Bound states of a waveguide link with two leads

· · · A · · · ·
· · B C · · D →
· · · E · F G ·
· H I J K L M ·
· N O P · Q · ·
← R · · · · · ·

A to R are unit squares. Each arrow continues its row or column to infinity. With hard walls, bound the eigenvalues λₙ of −∇² below the continuum.

Bounds are rounded outwards (lower ones down, upper ones up). Gaps and binding energies come from the printed numbers.

The leads are 1 wide, so the continuum's edge is π² = 9.869604. Hersch's method gives each shared border its own number p, and adds p∫ψ² over that border to the energy on one side and −p∫ψ² on the other, which changes nothing in total. Each piece then separates into intervals with these Robin coefficients at their ends (∞ at walls), and λ₁ is at least the lowest piece's level. The table gives each interval's two coefficients and its ground state, with rounded constants and coordinates measured within the piece, and adds up the exact levels, each rounded down.

piece | x ends: ground state | y ends: ground state | level ≥
A | (∞, ∞): sin(πx) | (−2.62, ∞): sinh(2.59(1−y)) | 9.86 − 6.72 = 3.14
B | (∞, −2.62): sinh(2.59x) | (∞, ∞): sin(πy) | −6.72 + 9.86 = 3.14
C | (2.62, ∞): sin(2.40(1−x)) | (−1.65, 2.62): sinh(1.62(1−y) + 0.72) | 5.75 − 2.63 = 3.12
D | (∞, 2.6): sin(2.40x) | (−1.75, ∞): sinh(1.62(1−y)) | 5.74 − 2.62 = 3.12
E | (∞, ∞): sin(πx) | (−2.59, 1.65): cosh(2.60(1−y) + 0.75) | 9.86 − 6.75 = 3.11
F | (∞, 0.17): sin(1.67x) | (−0.89, ∞): sin(0.568(1−y)) | 2.79 + 0.32 = 3.11
G | (−0.17, ∞): sin(1.45(1−x)) | (−0.05, 1.75): sin(1.00(1−y) + 0.52) | 2.11 + 1.00 = 3.11
H | (∞, −0.67): sin(0.963x) | (−0.14, ∞): sin(1.48(1−y)) | 0.92 + 2.17 = 3.09
I | (0.67, 0.09): cos(0.805x − 0.69) | (0, ∞): cos(πy/2) | 0.64 + 2.46 = 3.10
J | (−0.09, 2.57): sin(1.09(1−x) + 0.40) | (0.44, 2.59): sin(1.39(1−y) + 0.49) | 1.18 + 1.92 = 3.10
K | (−2.57, −0.05): cosh(2.60(1−x) − 0.019) | (∞, ∞): sin(πy) | −6.76 + 9.86 = 3.10
L | (0.05, 0.81): cos(0.832x − 0.060) | (2.62, 0.89): sin(1.55y + 0.54) | 0.69 + 2.41 = 3.10
M | (−0.81, ∞): sin(0.741(1−x)) | (∞, 0.05): sin(1.60y) | 0.54 + 2.56 = 3.10
N | (∞, −0.29): sin(1.36x) | (1.75, 0.14): sin(1.12y + 0.57) | 1.85 + 1.26 = 3.11
O | (0.29, 0.39): cos(0.801x − 0.35) | (∞, 0): sin(πy/2) | 0.64 + 2.46 = 3.10
P | (−0.39, ∞): sin(1.27(1−x)) | (∞, −0.44): sin(1.23y) | 1.62 + 1.50 = 3.12
Q | (∞, ∞): sin(πx) | (∞, −2.62): sinh(2.59y) | 9.86 − 6.72 = 3.14
R | (2.6, ∞): sin(2.40(1−x)) | (∞, −1.75): sinh(1.62y) | 5.74 − 2.62 = 3.12

The leads at D and R, with p = −2.6, have π² − 2.6² ≥ 3.10. So λ₁ ≥ 3.09.

Cutting off a lead 1.5 widths down with a Robin wall of coefficient κ leaves a tail that costs at least its threshold minus κ². So λₙ is at least the smaller of that and the cut region's n-th level, which finite elements bound by Lehmann–Goerisch. The same functions, with tails that decay at the rate κ, give upper bounds. Binding is the edge minus the upper bound.

n | κ | lower | upper | binding/edge | gap/binding
1 | 2.562 | 3.29938 | 3.29942 | 66.6% | 0.00061%
2 | 2.385 | 4.17542 | 4.17547 | 57.7% | 0.00088%
3 | 2.008 | 5.83371 | 5.83378 | 40.9% | 0.0017%
4 | 1.382 | 7.95738 | 7.95777 | 19.4% | 0.020%
5 | 1.335 | 8.08428 | 8.08476 | 18.1% | 0.027%
6 | 0.9899 | 8.88907 | 8.88924 | 9.93% | 0.017%
7 | 0.7105 | 9.36436 | 9.36452 | 5.12% | 0.032%
8 | 0.3041 | 9.77672 | 9.77705 | 0.94% | 0.36%

Neumann cuts at the arrows' tails leave level 9 at or above 11.21, so exactly eight levels lie below the edge. The maps give the trial probabilities in percent (uncertified), with the sign of ψ, or ± where both signs matter.

n = 1, with under 1% in the leads:
 ·  · <1  ·  ·  ·
 · <1 <1  ·  · <1
 ·  ·  1  · <1 <1
 8 28 16 <1 <1 <1
10 27 10  · <1  ·
<1  ·  ·  ·  ·  ·

n = 2, with under 1% in the leads:
  ·   ·  <1   ·   ·   ·
  ·  <1  <1   ·   ·  +1
  ·   ·  <1   · +21 +22
 <1  <1  <1  +1 +34 +20
 <1  <1  <1   ·  +1   ·
 <1   ·   ·   ·   ·   ·

n = 3, with under 1% in the leads:
  ·   ·  <1   ·   ·   ·
  ·  <1  <1   ·   ·  <1
  ·   ·  +3   ·  <1  <1
−13  ±7 +32  +3  <1  <1
−22  ±8 +10   ·  <1   ·
 −2   ·   ·   ·   ·   ·

n = 4, with 3% in the leads:
  ·   ·  <1   ·   ·   ·
  ·  <1  +2   ·   · −13
  ·   ·  +1   ·  ±4 −27
 <1  <1  ±1  +8 +30  ±2
 +1  −1  −1   ·  +6   ·
 <1   ·   ·   ·   ·   ·

n = 5, with under 1% in the leads:
  ·   ·  +8   ·   ·   ·
  · +13 +59   ·   ·  +1
  ·   · +12   ·  <1  +1
 <1  <1  ±1  <1  −2  <1
 +1  −1  −1   ·  <1   ·
 <1   ·   ·   ·   ·   ·

n = 6, with 13% in the leads:
  ·   ·  −1   ·   ·   ·
  ·  −1  −3   ·   ·  +2
  ·   ·  +3   ·  <1  +1
 <1  −6 +14  +4  −1  <1
+17  −6  ±1   ·  <1   ·
+27   ·   ·   ·   ·   ·

n = 7, with 11% in the leads:
  ·   ·  <1   ·   ·   ·
  ·  −1  −2   ·   ·  +2
  ·   ·  +4   ·  <1  ±1
+14  ±7 +11  +4  <1  <1
 ±4 −14 −13   ·  <1   ·
−12   ·   ·   ·   ·   ·

n = 8, with 50% in the leads:
  ·   ·  <1   ·   ·   ·
  ·  <1  <1   ·   · +21
  ·   ·  −1   ·  −2  ±4
 −1  <1  −2  +2  +8  −3
 <1  +2  +1   ·  +3   ·
 <1   ·   ·   ·   ·   ·